Bottom of the lowest band, from local energies, in a monoclinic lattice with space group P2/c

A particle in the infinite continuum has H = −∇² + V, where

V = −1.5 C₁ + C₂ + 1.5 C₃
C₁ = cos y
C₂ = cos x
C₃ = sin(x − z) sin y

The coordinates are the phases bᵢ·r of the cell's reciprocal basis, so ∇² = ∂x² + 0.5∂x∂z + 0.75∂y² + 2∂z², with energies in units of ħ²b₁²/2m. Reciprocal vectors G = (h, j, l) have integer entries, and |G|² = h² + 0.5hl + 0.75j² + 2l². Bound the least energy E₀, which is measured from V's mean.

Bounds are rounded outwards (lower ones down, upper ones up). Percentages come from the printed numbers.

Term by term V ≥ −(1.5×1 + 1×1 + 1.5×1) = −4, and subdividing the cell proves V ≥ v = −3.13. To improve on E₀ ≥ −3.13, write H = (∇ + ∇S)†·(∇ + ∇S) + ε, with S real and periodic. Here ε = V + ∇²S − |∇S|² is the local energy of exp(−S). The first term is nonnegative and annihilates exp(−S), so min ε ≤ E₀ ≤ max ε (Barta).

Build S from C₁, C₂ and C₃. Each symmetrized wave C below has −∇²C = tC, so its coefficient in ∇Cᵢ·∇Cⱼ is that in CᵢCⱼ times (tᵢ + tⱼ − t)/2.

wave | t | size at most
C₁ | 0.75 | 1
C₂ | 1 | 1
C₃ | 3.25 | 1
C₄ = cos x cos y | 1.75 | 1
C₅ = sin y sin z | 2.75 | 1
C₆ = cos 2y | 3 | 1
C₇ = cos 2x | 4 | 1
C₈ = sin(x − z) sin 2y | 5.5 | 1
C₉ = sin(2x − z) sin y | 5.75 | 1
C₁₀ = cos(2x − 2z) | 10 | 1
C₁₁ = cos(2x − 2z) cos 2y | 13 | 1

C₁² = 1/2 + (1/2) C₆, so |∇C₁|² = 3/8 − (3/8) C₆
C₁C₂ = C₄, so ∇C₁·∇C₂ = 0
C₁C₃ = (1/2) C₈, so ∇C₁·∇C₃ = −(3/8) C₈
C₂² = 1/2 + (1/2) C₇, so |∇C₂|² = 1/2 − (1/2) C₇
C₂C₃ = −(1/2) C₅ + (1/2) C₉, so ∇C₂·∇C₃ = −(3/8) C₅ − (3/8) C₉
C₃² = 1/4 − (1/4) C₆ − (1/4) C₁₀ + (1/4) C₁₁, so |∇C₃|² = 13/16 − (7/16) C₆ + (7/16) C₁₀ − (13/16) C₁₁

For S = s₁C₁ + s₂C₂ + s₃C₃, ε has mean −0.375 s₁² − 0.5 s₂² − 0.8125 s₃², and its terms include C₁ times −1.5 − 0.75 s₁, C₂ times 1 − s₂ and C₃ times 1.5 − 3.25 s₃.

The coefficients −2, 1 and 6/13 would make ∇²S cancel V. Tuned for a term-by-term estimate, S = −0.27 C₁ + 0.15 C₂ + 0.46 C₃ gives
ε = −0.2105125 − 1.2975 C₁ + 0.85 C₂ + 0.005 C₃ + 0.05175 C₅ + 0.1199125 C₆ + 0.01125 C₇ − 0.09315 C₈ + 0.05175 C₉ − 0.092575 C₁₀ + 0.171925 C₁₁.
The waves add up to at most 2.745 in size, so E₀ ≥ −2.96.

Tuned for the true minimum, S = −0.66 C₁ + 0.49 C₂ + 0.33 C₃ gives
ε = −0.37188125 − 1.005 C₁ + 0.51 C₂ + 0.4275 C₃ + 0.121275 C₅ + 0.21099375 C₆ + 0.12005 C₇ − 0.16335 C₈ + 0.121275 C₉ − 0.04764375 C₁₀ + 0.08848125 C₁₁.
At (π, 0, π/2), ε ≈ −1.60, and subdivision proves −1.65 ≤ ε ≤ 1.7 everywhere.

Since min ε is concave in S, it can be maximized numerically, and then proved by subdivision. The listed waves join S in order of their terms' sizes in the last ε above. The shortfall is measured from the upper end of −1.2833 ≤ E₀ ≤ −1.2832, which Ritz's method and a Schur complement give in 510 fully symmetric functions (the ground state is positive, so it has that symmetry).

waves in S | rounded coefficients of C₁, C₂, C₃ | E₀ ≥ | relative shortfall | time
C₁, C₂ and C₃ | −0.66, 0.48, 0.33 | −1.646 | 28% | 94 ms
+ C₆, C₈ | −0.94, 0.54, 0.32 | −1.554 | 21% | 0.1 s
+ C₅, C₇, C₉ | −0.97, 0.72, 0.33 | −1.420 | 11% | 0.4 s
+ C₄, C₁₀, C₁₁ | −1.0, 0.70, 0.37 | −1.360 | 6.0% | 2.0 s
+ 11 more from the previous row's ε | −1.1, 0.78, 0.39 | −1.315 | 2.5% | 0.7 s
+ 22 more from the previous row's ε | −1.2, 0.82, 0.41 | −1.296 | 1.0% | 1.4 s

Add one wave to C₁, C₂ and C₃ and optimize again, for six of the eight others. C₅ with a rounded coefficient of 0.067 gives E₀ ≥ −1.511 (removing 37% of the shortfall), C₆ with 0.068 gives −1.554 (25%), C₇ with 0.041 gives −1.576 (19%), C₈ with 0.049 gives −1.620 (7.2%), C₉ with 0.039 gives −1.518 (35%) and C₁₁ with 0.011 gives −1.622 (6.6%).

Second-order perturbation theory gives −1.5²×(1/2)/0.75 − 1²×(1/2)/1 − 1.5²×(1/4)/3.25 ≈ −2.173, which is provably too low, by about 69% of |E₀|.